A strict-correlation bound on the ground state of three electrons hopping on 11 sites in a row

A finite lattice model has three spin-polarized electrons, at most one per site. The sites are at A 0, B 1, C 2, D 3, E 4, F 5, G 6, H 7, J 8, K 9, L 10. The softened Coulomb pair energy 200/√(r² + 1) is rounded to w = 141, 89, 63, 49, 39, 33, 28, 25, 22, 20 at distances r = 1, 2, 3, 4, 5, 6, 7, 8, 9, 10. With n_i counting the particles on site i, the Hamiltonian is Ĥ = T + W, where W is the total repulsion and T hops with amplitude −t = −20 along the bonds AB, BC, CD, DE, EF, FG, GH, HJ, JK, KL. E₀ is its lowest eigenvalue.

Bounds are rounded outwards (lower ones down, upper ones up). Gaps come from the printed numbers.

The pair energies are
    B   C   D   E   F   G   H   J   K   L
A 141  89  63  49  39  33  28  25  22  20
B     141  89  63  49  39  33  28  25  22
C         141  89  63  49  39  33  28  25
D             141  89  63  49  39  33  28
E                 141  89  63  49  39  33
F                     141  89  63  49  39
G                         141  89  63  49
H                             141  89  63
J                                 141  89
K                                     141

Upper bounds. Without hopping, the best configuration (list of occupied sites) is AFL, with repulsion 39 + 20 + 39 = 98, so E₀ ≤ 98. A trial vector from diagonalizing 165 states gives E₀ ≤ 29.86, with ⟨n⟩ = A 0.50, B 0.40, C 0.09, D 0.06, E 0.24, F 0.40, G 0.24, H 0.06, J 0.09, K 0.40, L 0.50 (rounding makes them total 2.98). Gaps are relative to the 68.14 that hopping gains.

Lower bounds. For any potential u, Ĥ = (T + Σ u_i n_i) + (W − Σ u_i n_i). The first part describes free fermions, and is at least the sum of its lowest filled levels, which are rounded down here. The second is classical, and is at least its minimum over the 165 configurations.
1. Take u = 0. The filled levels sum to −38.64 − 34.65 − 28.29 = −101.58. The classical minimum is 98, at AFL. So E₀ ≥ −3.58 (gap 49%).
2. Take the mean field of the trial occupations, Σ_{j≠i} w_ij ⟨n_j⟩, rounded and shifted: u = (0, 32, 71, 72, 58, 42, 58, 72, 71, 32, 0). The filled levels sum to −10.69 − 10.69 + 17.10 = −4.28. The classical minimum is 171 − 200 = −29, at CEJ (tied with CGJ). So E₀ ≥ −33.28 (gap 93%).
3. Maximize over u, which is Kohn–Sham theory with the strictly correlated functional, and round: u = (0, 13, 26, 27, 23, 23, 23, 27, 26, 13, 0). The filled levels sum to −19.69 − 19.32 − 11.80 = −50.81. The classical minimum is 127 − 53 = 74, at ADJ (tied with AEJ, AEK, AFK, BFK, BFL, BGL, CGL and CHL). So E₀ ≥ 23.19 (gap 9.8%).

Before u is rounded, mixtures of the free ground states and of the classical minima share one density, A 0.46, B 0.40, C 0.14, D 0.12, E 0.23, F 0.29, G 0.23, H 0.12, J 0.14, K 0.40, L 0.46 (uncertified; rounding makes them total 2.99). The determinant of the filled levels is itself a trial state, with energy at most 34.5. The gap of 6.67 has two sources: the trial vector lies 2.14 above step 3's sum of levels and 4.53 above its classical minimum. Eight of the vector's likeliest configurations are
configuration | repulsion W | Σu | W − Σu above its minimum | probability
AFL | 39 + 20 + 39 = 98 | 23 | 1 | 0.097
AFK | 39 + 22 + 49 = 110 | 36 | 0 | 0.082
BFL | 49 + 22 + 39 = 110 | 36 | 0 | 0.082
BFK | 49 + 25 + 49 = 123 | 49 | 0 | 0.067
AEK | 49 + 22 + 39 = 110 | 36 | 0 | 0.060
BGL | 39 + 22 + 49 = 110 | 36 | 0 | 0.060
AEL | 49 + 20 + 33 = 102 | 23 | 5 | 0.059
AGL | 33 + 20 + 49 = 102 | 23 | 5 | 0.059

Changing the hopping, with u optimized anew and each gap relative to that hopping's gain:
t | E₀ ≥, with u = 0 | E₀ ≥, best u | E₀ ≤ | gap
3 | 82.7 | 93.01 | 93.67 | 15%
8 | 57.3 | 75.57 | 78.42 | 15%
20 | −3.6 | 23.19 | 29.86 | 9.8%
30 | −54.4 | −24.00 | −15.23 | 7.7%
80 | −308.3 | −270.43 | −257.14 | 3.7%
300 | −1425.5 | −1382.35 | −1365.12 | 1.2%